# Bounds from the two-particle reduced Hamiltonian: the out-of-plane π electrons of propadienone

Propadienone (C₃H₂O, SMILES C=C=C=O, with its heavy atoms numbered from the left). Bond lengths in Å: C1–C2 1.31; C3–O 1.17. We keep 4 electrons in 4 localized RHF/6-31G* orbitals, and freeze the other 24. Filled in the mean field: 1 = π(C1–C2), 2 = π(C3–O). Empty: 3 = π*(C1–C2), 4 = π*(C3–O).

H = Σ h_pq E_pq + ½ Σ (pq|rs) (E_pq E_rs − δ_qr E_ps), where E_pq = a†_p↑ a_q↑ + a†_p↓ a_q↓. It is defined by these rounded integrals, in units of 5 millihartree, with h_pq = h_qp and (pq|rs) = (qp|rs) = (rs|pq). Any others are zero.
h11 = −262, h22 = −323, h33 = −188, h44 = −232, h12 = −16, h13 = 21, h14 = −12, h23 = −6, h24 = 6, h34 = 22
(11|11) = 88, (11|22) = 44, (11|33) = 91, (11|44) = 59, (22|22) = 124, (22|33) = 40, (22|44) = 102, (33|33) = 101, (33|44) = 54, (44|44) = 110
(12|12) = 2, (13|13) = 26, (14|14) = 8, (23|23) = 2, (24|24) = 27, (34|34) = 3
(11|12) = −2, (11|13) = −5, (11|14) = −9, (11|23) = −4, (11|24) = 10, (11|34) = 5, (22|12) = 5, (22|13) = −8, (22|14) = 12, (22|23) = 10, (22|24) = −22, (22|34) = −3, (33|12) = −4, (33|13) = 3, (33|14) = −11, (33|23) = −6, (33|24) = 8, (33|34) = 4, (44|12) = 8, (44|13) = −13, (44|14) = 13, (44|23) = 6, (44|24) = 3, (44|34) = 1
(12|13) = −4, (12|14) = 4, (12|23) = 1, (12|24) = 3, (13|14) = −1, (13|23) = −3, (13|24) = −2, (13|34) = −6, (14|23) = 2, (14|24) = 2, (14|34) = −2, (23|24) = −4, (24|34) = 3

Proved bounds are rounded outwards, and the gaps between them come from the printed numbers. Means, estimates and other approximate numbers below are rounded one at a time, so a list of them can miss its exact total in the last digit, and one that shows as zero may just be small. The bounds and gains that are used to compare choices come from unrounded coefficients, so a proof with rounded ones can differ from them. Choices that are combined are tuned again together, so their gains do not simply add.

The aim is to bound the lowest energy E of 4 electrons from below, with a proof that diagonalizes only a two-particle matrix.

## A trial state

H is small enough to diagonalize numerically, so we use the ground state and its energy to choose a short trial state, allowing up to nine configurations and 36 determinants in all. For an upper bound, mix these configurations, where |20↑↓⟩ means a†_1↑ a†_1↓ a†_3↑ a†_4↓ acting on the vacuum, and so on:
φ1 = |2200⟩
φ2 = |0220⟩
φ3 = |2002⟩
φ4 = |20↑↓⟩ − |20↓↑⟩
φ5 = |02↑↓⟩ − |02↓↑⟩
φ6 = |↑↓20⟩ − |↓↑20⟩
φ7 = |↑↑↓↓⟩ − |↑↓↑↓⟩ − |↓↑↓↑⟩ + |↓↓↑↑⟩
φ8 = |0202⟩
φ9 = |0022⟩
The determinant |2200⟩ has the energy −2·262 − 2·323 + 88 + 124 + 4·44 − 2·2 = −786. By the Slater–Condon rules, the lower triangle of ⟨φi|H + 786|φj⟩ is
φ1: 0
φ2: 26, 145
φ3: 27, 0, 216
φ4: −8, 0, 68, 506
φ5: −2, 48, 0, 4, 312
φ6: 6, −32, 0, 4, −4, 412
φ7: 12, 4, 4, 42, −2, −70, 608
φ8: 8, 3, 2, 0, 42, 0, 8, 264
φ9: 0, 27, 26, 2, 8, 4, 12, 2, 367
Take ψ = 100 φ1 − 19 φ2 − 13 φ3 + 3 φ4 + 4 φ5 − 3 φ6 − 2 φ7 − 3 φ8 + 2 φ9. Then ⟨ψ|H + 786|ψ⟩ = −100983 and ⟨ψ|ψ⟩ = 10627, so E ≤ −786 − 100983/10627 ≤ −795.50.

## Putting every pair in the lowest pair state

Each of N particles belongs to N − 1 pairs, so H is the sum over all pairs of M/(N − 1), where M = h(1) + h(2) + (N − 1) v(1, 2) is Coleman's reduced Hamiltonian for two particles, and v is the repulsion. If M's lowest eigenvalue is m, then M − m is a sum of projectors on pair states, each of which contributes the square of an operator that removes a pair. There are N(N − 1)/2 pairs, so E ≥ N m/2.

Write s12 for the singlet pair state of orbitals 1 and 2, t12 for their triplets, and so on. The diagonal of M is 2 h_pp + (N − 1)(pp|pp) for s_pp, and h_pp + h_qq + (N − 1)((pp|qq) ± (pq|pq)) for s_pq and t_pq. All eigenvalues below include the off-diagonal elements too, and were bounded in exact arithmetic.

With N = 4 electrons, the diagonal is
s11 −260, s12 −447, s13 −99, s14 −293, s22 −274, s23 −385, s24 −168, s33 −73, s34 −249, s44 −134
t12 −459, t13 −255, t14 −341, t23 −397, t24 −330, t34 −267
Its lowest singlet and triplet eigenvalues are at least −469.22 and −467.06, so E ≥ −2·469.22 = −938.44.

The same can be done with the 4 holes. The completely filled state has the energy −163. Holes repel each other as electrons do, and their one-particle matrix is minus the Fock matrix of that state, h′_pq = −h_pq − Σ_r (2 (pq|rr) − (pr|rq)):
h′11 = −178, h′22 = −142, h′33 = −252, h′44 = −270, h′12 = 4, h′13 = 22, h′14 = 3, h′23 = −3, h′24 = −19, h′34 = −36

With N = 4 holes, the diagonal is
s11 −92, s12 −182, s13 −79, s14 −247, s22 88, s23 −268, s24 −25, s33 −201, s34 −351, s44 −210
t12 −194, t13 −235, t14 −295, t23 −280, t24 −187, t34 −369
Its lowest singlet and triplet eigenvalues are at least −380.39 and −372.41, so E ≥ −163 − 2·380.39 = −923.78.

Holes do better, so go on with holes. The bound is still about 128.3 below the upper bound.

## Limits on how the pairs can be distributed

From now on let s12 and t12 also stand for the mean numbers of hole pairs in those states, and n1 for the mean number of holes in orbital 1. Counting pairs gives 3 n1 = 2 s11 + Σ_q (s1q + t1q), over q ≠ 1. The bound lets all 6 pairs sit in one state, which fermions can't do. None of these quantities can be negative:
- 3 − Σ s, summed over all singlet states, which is half the excess of the total spin squared over its least value.
- 1 − n_p + s_pp, 2 − n_p − n_q + 2 s_pq and 6 − 3 n_p − 3 n_q + 2 t_pq, from squaring the operators that add a pair of holes (the D condition).
- n_p − 2 s_pp, n_p + s_pq − t_pq and 3 n_p − 3 s_pq − t_pq, from squaring the operators that flip a spin in p, or move a particle from p to q without or with a spin matrix (the G condition).
Subtracting any positive multiples of them from H only lowers it, and changes only the diagonal of M and a constant. Subtracting x s_pq or x t_pq lowers that element by 3x, and subtracting x n_p lowers each element by x for each of its particles in p.

Optimizing all 45 quantities together shows that they could raise the bound to about −858.19 (computed, not proved), and we look for a short proof that comes close to that. We add a few quantities at a time, and stop when the rest would close little of the gap to the upper bound.

## Round 1

The bound so far would be reached by about these numbers of pairs, after sharing out any under 0.1 among the rest:
s13 = 0.13, s33 = 0.16, s34 = 5.4, s44 = 0.31
They imply n ≈ (0.04, 0.00, 1.95, 2.01), against (0.08, 0.04, 1.92, 1.96) in ψ. By itself a quantity can help only if it is negative for these numbers, and it can be used most heavily if it is nearly zero in ψ. Each table has a selection of the quantities not yet subtracted. Of those that are clearly negative, it has up to seven that are most negative compared with their effect on M, and any with Σ s. Of those that are clearly positive, it has the one that is smallest in ψ. The last column is what each quantity would add alone, with the best multiples (computed, not proved).

| quantity | for these numbers | in ψ | gain |
| --- | --- | --- | --- |
| 3 − Σ s | −3.00 | 0.00 | 8.0 |
| n1 − 2 s11 | 0.04 | 0.00 | 0.0 |
| 1 − n3 + s33 | −0.79 | 0.04 | 27.5 |
| 1 − n4 + s44 | −0.70 | 0.02 | 17.9 |
| 3 n1 − 3 s13 − t13 | −0.26 | 0.22 | 0.6 |
| 6 − 3 n3 − 3 n4 + 2 t34 | −5.87 | 0.00 | 7.9 |
| 3 n3 − 3 s34 − t34 | −10.35 | 0.10 | 15.9 |
| 3 n4 − 3 s34 − t34 | −10.18 | 0.22 | 15.8 |

Optimizing these together, and leaving out those that add little, leads us to subtract
13(1 − n3 + s33) + 37.6(1 − n4 + s44) + 7.7(3 n3 − 3 s34 − t34)

This leaves the constant 50.6 to pay, and the diagonal of M becomes
s11 −92, s12 −182, s13 −89.1, s14 −209.4, s22 88, s23 −278.1, s24 12.6, s33 −260.2, s34 −254.2, s44 −247.6
t12 −194, t13 −245.1, t14 −257.4, t23 −290.1, t24 −149.4, t34 −318.4
Its lowest singlet and triplet eigenvalues are at least −322.94 and −322.96, so E ≥ −163 − 2·322.96 − 50.6 = −859.52.

## Where the slack is

As we saw, all the quantities together give about −858.19. They only change the diagonal of M. The full D, Q and G conditions, whose squares also mix different orbitals, would give about −796.44 with the same limit on the spin (both computed, not proved).

The lower bound is at most 64.02 below the upper bound. Evaluating each nonnegative part in ψ shows where that slack lies.

| part | slack |
| --- | --- |
| 13(1 − n3 + s33) | 0.47 |
| 37.6(1 − n4 + s44) | 0.64 |
| 7.7(3 n3 − 3 s34 − t34) | 0.79 |
| the pairs above the lowest eigenvalue of M | 62.11 |
| rounding of the total and of the rows above | 0.01 |

## Result

So −859.52 ≤ E ≤ −795.50 is proved for this Hamiltonian. The window is 64.02 wide (about 320 millihartree). Diagonalizing in floating point gives E ≈ −796.07, which isn't part of the proof.

# The same method for the out-of-plane π electrons of propadienone with its C3–O bond stretched to 1.55 Å

Propadienone (C₃H₂O, SMILES C=C=C=O, with its heavy atoms numbered from the left), with its C3–O bond stretched from 1.17 to 1.55 Å. Bond lengths in Å: C1–C2 1.31. We keep 4 electrons in 4 localized RHF/6-31G* orbitals, and freeze the other 24. Filled in the mean field: 1 = π(C1–C2), 2 = π(C3–O). Empty: 3 = π*(C1–C2), 4 = π*(C3–O).

H = Σ h_pq E_pq + ½ Σ (pq|rs) (E_pq E_rs − δ_qr E_ps), where E_pq = a†_p↑ a_q↑ + a†_p↓ a_q↓. It is defined by these rounded integrals, in units of 5 millihartree, with h_pq = h_qp and (pq|rs) = (qp|rs) = (rs|pq). Any others are zero.
h11 = −259, h22 = −290, h33 = −183, h44 = −219, h12 = −9, h13 = 19, h14 = −8, h23 = −6, h24 = 11, h34 = 22
(11|11) = 87, (11|22) = 39, (11|33) = 89, (11|44) = 65, (22|22) = 127, (22|33) = 35, (22|44) = 78, (33|33) = 102, (33|44) = 55, (44|44) = 106
(12|12) = 2, (13|13) = 25, (14|14) = 11, (23|23) = 2, (24|24) = 18, (34|34) = 3
(11|12) = −2, (11|13) = −7, (11|14) = −9, (11|23) = −4, (11|24) = 10, (11|34) = 6, (22|12) = 3, (22|13) = −6, (22|14) = 9, (22|23) = 11, (22|24) = −26, (22|34) = −3, (33|12) = −5, (33|13) = 6, (33|14) = −13, (33|23) = −7, (33|24) = 8, (33|34) = 4, (44|12) = 7, (44|13) = −14, (44|14) = 15, (44|23) = 3, (44|24) = 10, (44|34) = 3
(12|13) = −3, (12|14) = 4, (12|23) = 1, (12|24) = 2, (13|14) = −1, (13|23) = −3, (13|24) = −2, (13|34) = −7, (14|23) = 2, (14|24) = 3, (14|34) = −2, (23|24) = −4, (24|34) = 2

The aim is to bound the lowest energy E of 4 electrons from below, with a proof that diagonalizes only a two-particle matrix.

## A trial state

H is small enough to diagonalize numerically, so we use the ground state and its energy to choose a short trial state, allowing up to nine configurations and 36 determinants in all. For an upper bound, mix these configurations, where |20↑↓⟩ means a†_1↑ a†_1↓ a†_3↑ a†_4↓ acting on the vacuum, and so on:
φ1 = |2200⟩
φ2 = |0220⟩
φ3 = |2002⟩
φ4 = |20↑↓⟩ − |20↓↑⟩
φ5 = |0202⟩
φ6 = |02↑↓⟩ − |02↓↑⟩
φ7 = |↑↓20⟩ − |↓↑20⟩
φ8 = |↑↑↓↓⟩ − |↑↓↑↓⟩ − |↓↑↓↑⟩ + |↓↓↑↑⟩
φ9 = |↑2↓0⟩ − |↓2↑0⟩
The determinant |2200⟩ has the energy −2·259 − 2·290 + 87 + 127 + 4·39 − 2·2 = −732. By the Slater–Condon rules, the lower triangle of ⟨φi|H + 732|φj⟩ is
φ1: 0
φ2: 25, 151
φ3: 18, 0, 207
φ4: −8, 0, 76, 458
φ5: 11, 3, 2, 0, 223
φ6: −2, 48, 0, 4, 46, 282
φ7: 6, −26, 0, 4, 0, −4, 362
φ8: 12, 4, 4, 36, 8, −10, −72, 524
φ9: −2, 24, 0, −4, −4, −24, 0, −14, 190
Take ψ = 50 φ1 − 9 φ2 − 5 φ3 + 2 φ4 − 3 φ5 + 2 φ6 − 2 φ7 − φ8 + 2 φ9. Then ⟨ψ|H + 732|ψ⟩ = −20193 and ⟨ψ|ψ⟩ = 2651, so E ≤ −732 − 20193/2651 ≤ −739.61.

## Putting every pair in the lowest pair state

All eigenvalues below include the off-diagonal elements too, and were bounded in exact arithmetic.

With N = 4 electrons, the diagonal is
s11 −257, s12 −426, s13 −100, s14 −250, s22 −199, s23 −362, s24 −221, s33 −60, s34 −228, s44 −120
t12 −438, t13 −250, t14 −316, t23 −374, t24 −329, t34 −246
Its lowest singlet and triplet eigenvalues are at least −447.05 and −448.11, so E ≥ −2·448.11 = −896.22.

The same can be done with the 4 holes. The completely filled state has the energy −158. Holes repel each other as electrons do, and their one-particle matrix is minus the Fock matrix of that state, h′_pq = −h_pq − Σ_r (2 (pq|rr) − (pr|rq)):
h′11 = −176, h′22 = −119, h′33 = −247, h′44 = −251, h′12 = 4, h′13 = 21, h′14 = 5, h′23 = 3, h′24 = −27, h′34 = −40

With N = 4 holes, the diagonal is
s11 −91, s12 −172, s13 −81, s14 −199, s22 143, s23 −255, s24 −82, s33 −188, s34 −324, s44 −184
t12 −184, t13 −231, t14 −265, t23 −267, t24 −190, t34 −342
Its lowest singlet and triplet eigenvalues are at least −357.4 and −347.5, so E ≥ −158 − 2·357.4 = −872.8.

Holes do better, so go on with holes. The bound is still about 133.2 below the upper bound.

## Limits on how the pairs can be distributed

From now on let s12 and t12 also stand for the mean numbers of hole pairs in those states, and n1 for the mean number of holes in orbital 1. Counting pairs gives 3 n1 = 2 s11 + Σ_q (s1q + t1q), over q ≠ 1. None of these quantities can be negative:
- 3 − Σ s, summed over all singlet states, which is half the excess of the total spin squared over its least value.
- 1 − n_p + s_pp, 2 − n_p − n_q + 2 s_pq and 6 − 3 n_p − 3 n_q + 2 t_pq, from squaring the operators that add a pair of holes (the D condition).
- n_p − 2 s_pp, n_p + s_pq − t_pq and 3 n_p − 3 s_pq − t_pq, from squaring the operators that flip a spin in p, or move a particle from p to q without or with a spin matrix (the G condition).
Subtracting x s_pq or x t_pq lowers that element by 3x, and subtracting x n_p lowers each element by x for each of its particles in p.

Optimizing all 45 quantities together shows that they could raise the bound to about −811.52 (computed, not proved), and we look for a short proof that comes close to that.

## Round 1

The bound so far would be reached by about these numbers of pairs, after sharing out any under 0.1 among the rest:
s13 = 0.18, s14 = 0.15, s33 = 0.26, s34 = 5.21, s44 = 0.2
They imply n ≈ (0.11, 0.00, 1.97, 1.92), against (0.08, 0.03, 1.92, 1.97) in ψ. The last column is what each quantity would add alone, with the best multiples (computed, not proved).

| quantity | for these numbers | in ψ | gain |
| --- | --- | --- | --- |
| 3 − Σ s | −3.00 | 0.00 | 9.9 |
| n1 − 2 s11 | 0.11 | 0.01 | 0.0 |
| 1 − n3 + s33 | −0.71 | 0.03 | 19.3 |
| 1 − n4 + s44 | −0.72 | 0.01 | 22.1 |
| 6 − 3 n1 − 3 n3 + 2 t13 | −0.24 | 0.02 | 0.7 |
| 6 − 3 n3 − 3 n4 + 2 t34 | −5.67 | 0.00 | 9.8 |
| 3 n3 − 3 s34 − t34 | −9.72 | 0.08 | 19.6 |
| 3 n4 − 3 s34 − t34 | −9.87 | 0.21 | 19.3 |

Optimizing these together, and leaving out those that add little, leads us to subtract
17.1(n1 − 2 s11) + 45.6(1 − n3 + s33) + 45.4(1 − n4 + s44) + 6.9(6 − 3 n3 − 3 n4 + 2 t34)

This leaves the constant 132.4 to pay, and the diagonal of M becomes
s11 −22.6, s12 −189.1, s13 −31.8, s14 −150, s22 143, s23 −188.7, s24 −15.9, s33 −192.2, s34 −191.6, s44 −188
t12 −201.1, t13 −181.8, t14 −216, t23 −200.7, t24 −123.9, t34 −251
Its lowest singlet and triplet eigenvalues are at least −261.51 and −261.5, so E ≥ −158 − 2·261.51 − 132.4 = −813.42.

## Where the slack is

As we saw, all the quantities together give about −811.52. They only change the diagonal of M. The full D, Q and G conditions, whose squares also mix different orbitals, would give about −741.11 with the same limit on the spin (both computed, not proved).

The lower bound is at most 73.81 below the upper bound.

| part | slack |
| --- | --- |
| 17.1(n1 − 2 s11) | 0.13 |
| 45.6(1 − n3 + s33) | 1.53 |
| 45.4(1 − n4 + s44) | 0.58 |
| 6.9(6 − 3 n3 − 3 n4 + 2 t34) | 0.02 |
| the pairs above the lowest eigenvalue of M | 71.55 |

## Result

So −813.42 ≤ E ≤ −739.61 is proved for this Hamiltonian. The window is 73.81 wide (about 369 millihartree). Diagonalizing in floating point gives E ≈ −740.63, which isn't part of the proof.

# The same method for the out-of-plane π electrons of propadienone with its C3–O bond stretched to 1.85 Å

Propadienone (C₃H₂O, SMILES C=C=C=O, with its heavy atoms numbered from the left), with its C3–O bond stretched from 1.17 to 1.85 Å. Bond lengths in Å: C1–C2 1.31. We keep 4 electrons in 4 localized RHF/6-31G* orbitals, and freeze the other 24. Filled in the mean field: 1 = π(C1–C2), 2 = p(O). Empty: 3 = π*(C1–C2), 4 = p(C3).

H = Σ h_pq E_pq + ½ Σ (pq|rs) (E_pq E_rs − δ_qr E_ps), where E_pq = a†_p↑ a_q↑ + a†_p↓ a_q↓. It is defined by these rounded integrals, in units of 5 millihartree, with h_pq = h_qp and (pq|rs) = (qp|rs) = (rs|pq). Any others are zero.
h11 = −247, h22 = −302, h33 = −172, h44 = −196, h12 = −3, h13 = 16, h14 = −5, h23 = −3, h24 = 10, h34 = 21
(11|11) = 87, (11|22) = 32, (11|33) = 89, (11|44) = 67, (22|22) = 149, (22|33) = 28, (22|44) = 57, (33|33) = 103, (33|44) = 57, (44|44) = 112
(13|13) = 25, (14|14) = 12, (24|24) = 5, (34|34) = 3
(11|12) = −1, (11|13) = −7, (11|14) = −10, (11|23) = −2, (11|24) = 5, (11|34) = 5, (22|12) = 1, (22|13) = −5, (22|14) = 7, (22|23) = 5, (22|24) = −18, (33|12) = −2, (33|13) = 6, (33|14) = −14, (33|23) = −3, (33|24) = 4, (33|34) = 1, (44|12) = 3, (44|13) = −14, (44|14) = 17, (44|23) = 1, (44|24) = 8, (44|34) = 4
(12|13) = −1, (12|14) = 2, (13|14) = −2, (13|23) = −1, (13|24) = −1, (13|34) = −8, (14|23) = 1, (14|24) = 2, (14|34) = −1, (23|24) = −1

The aim is to bound the lowest energy E of 4 electrons from below, with a proof that diagonalizes only a two-particle matrix.

## A trial state

H is small enough to diagonalize numerically, so we use the ground state and its energy to choose a short trial state, allowing up to nine configurations and 36 determinants in all. For an upper bound, mix these configurations, where |02↑↓⟩ means a†_2↑ a†_2↓ a†_3↑ a†_4↓ acting on the vacuum, and so on:
φ1 = |2200⟩
φ2 = |0220⟩
φ3 = |0202⟩
φ4 = |02↑↓⟩ − |02↓↑⟩
φ5 = |↑2↓0⟩ − |↓2↑0⟩
The determinant |2200⟩ has the energy −2·247 − 2·302 + 87 + 149 + 4·32 = −734. By the Slater–Condon rules, the lower triangle of ⟨φi|H + 734|φj⟩ is
φ1: 0
φ2: 25, 150
φ3: 12, 3, 217
φ4: −4, 46, 52, 272
φ5: −2, 24, −2, −26, 188
Take ψ = 50 φ1 − 9 φ2 − 3 φ3 + 3 φ4 + 2 φ5. Then ⟨ψ|H + 734|ψ⟩ = −14807 and ⟨ψ|ψ⟩ = 2616, so E ≤ −734 − 14807/2616 ≤ −739.66.

## Putting every pair in the lowest pair state

All eigenvalues below include the off-diagonal elements too, and were bounded in exact arithmetic.

With N = 4 electrons, the diagonal is
s11 −233, s12 −453, s13 −77, s14 −206, s22 −157, s23 −390, s24 −312, s33 −35, s34 −188, s44 −56
t12 −453, t13 −227, t14 −278, t23 −390, t24 −342, t34 −206
Its lowest singlet and triplet eigenvalues are at least −459.23 and −457.81, so E ≥ −2·459.23 = −918.46.

The same can be done with the 4 holes. The completely filled state has the energy −153. Holes repel each other as electrons do, and their one-particle matrix is minus the Fock matrix of that state, h′_pq = −h_pq − Σ_r (2 (pq|rr) − (pr|rq)):
h′11 = −179, h′22 = −76, h′33 = −251, h′44 = −258, h′12 = 2, h′13 = 22, h′14 = 4, h′23 = 2, h′24 = −16, h′34 = −39

With N = 4 holes, the diagonal is
s11 −97, s12 −159, s13 −88, s14 −200, s22 295, s23 −243, s24 −148, s33 −193, s34 −329, s44 −180
t12 −159, t13 −238, t14 −272, t23 −243, t24 −178, t34 −347
Its lowest singlet and triplet eigenvalues are at least −364.16 and −352.29, so E ≥ −153 − 2·364.16 = −881.32.

Holes do better, so go on with holes. The bound is still about 141.7 below the upper bound.

## Limits on how the pairs can be distributed

From now on let s12 and t12 also stand for the mean numbers of hole pairs in those states, and n1 for the mean number of holes in orbital 1. Counting pairs gives 3 n1 = 2 s11 + Σ_q (s1q + t1q), over q ≠ 1. None of these quantities can be negative:
- 3 − Σ s, summed over all singlet states, which is half the excess of the total spin squared over its least value.
- 1 − n_p + s_pp, 2 − n_p − n_q + 2 s_pq and 6 − 3 n_p − 3 n_q + 2 t_pq, from squaring the operators that add a pair of holes (the D condition).
- n_p − 2 s_pp, n_p + s_pq − t_pq and 3 n_p − 3 s_pq − t_pq, from squaring the operators that flip a spin in p, or move a particle from p to q without or with a spin matrix (the G condition).
Subtracting x s_pq or x t_pq lowers that element by 3x, and subtracting x n_p lowers each element by x for each of its particles in p.

Optimizing all 45 quantities together shows that they could raise the bound to about −812.09 (computed, not proved), and we look for a short proof that comes close to that.

## Round 1

The bound so far would be reached by about these numbers of pairs, after sharing out any under 0.1 among the rest:
s13 = 0.18, s14 = 0.14, s33 = 0.41, s34 = 5.17, s44 = 0.1
They imply n ≈ (0.11, 0.00, 2.06, 1.84), against (0.09, 0.00, 1.93, 1.99) in ψ. That puts more than two holes in orbital 3. The last column is what each quantity would add alone, with the best multiples (computed, not proved).

| quantity | for these numbers | in ψ | gain |
| --- | --- | --- | --- |
| 3 − Σ s | −3.00 | 0.00 | 11.9 |
| 1 − n3 + s33 | −0.65 | 0.03 | 14.9 |
| 1 − n4 + s44 | −0.74 | 0.00 | 28.6 |
| 6 − 3 n1 − 3 n3 + 2 t13 | −0.49 | 0.00 | 5.1 |
| 2 − n1 − n4 + 2 s14 | 0.34 | 0.00 | 0.0 |
| 6 − 3 n3 − 3 n4 + 2 t34 | −5.68 | 0.00 | 11.8 |
| 3 n3 − 3 s34 − t34 | −9.34 | 0.02 | 23.5 |
| 3 n4 − 3 s34 − t34 | −10.00 | 0.19 | 23.1 |

Optimizing these together, and leaving out those that add little, leads us to subtract
47.3(1 − n4 + s44) + 3.6(6 − 3 n1 − 3 n3 + 2 t13) + 8(3 n3 − 3 s34 − t34)

This leaves the constant 68.9 to pay, and the diagonal of M becomes
s11 −75.4, s12 −148.2, s13 −90.4, s14 −141.9, s22 295, s23 −256.2, s24 −100.7, s33 −219.4, s34 −222.9, s44 −227.3
t12 −148.2, t13 −262, t14 −213.9, t23 −256.2, t24 −130.7, t34 −288.9
Its lowest singlet and triplet eigenvalues are at least −297.28 and −297.27, so E ≥ −153 − 2·297.28 − 68.9 = −816.46.

## Where the slack is

As we saw, all the quantities together give about −812.09. They only change the diagonal of M. The full D, Q and G conditions, whose squares also mix different orbitals, would give about −740.01 with the same limit on the spin (both computed, not proved).

The lower bound is at most 76.80 below the upper bound.

| part | slack |
| --- | --- |
| 47.3(1 − n4 + s44) | 0.16 |
| 3.6(6 − 3 n1 − 3 n3 + 2 t13) | 0.00 |
| 8(3 n3 − 3 s34 − t34) | 0.17 |
| the pairs above the lowest eigenvalue of M | 76.47 |

## Result

So −816.46 ≤ E ≤ −739.66 is proved for this Hamiltonian. The window is 76.80 wide (about 384 millihartree). Diagonalizing in floating point gives E ≈ −739.93, which isn't part of the proof.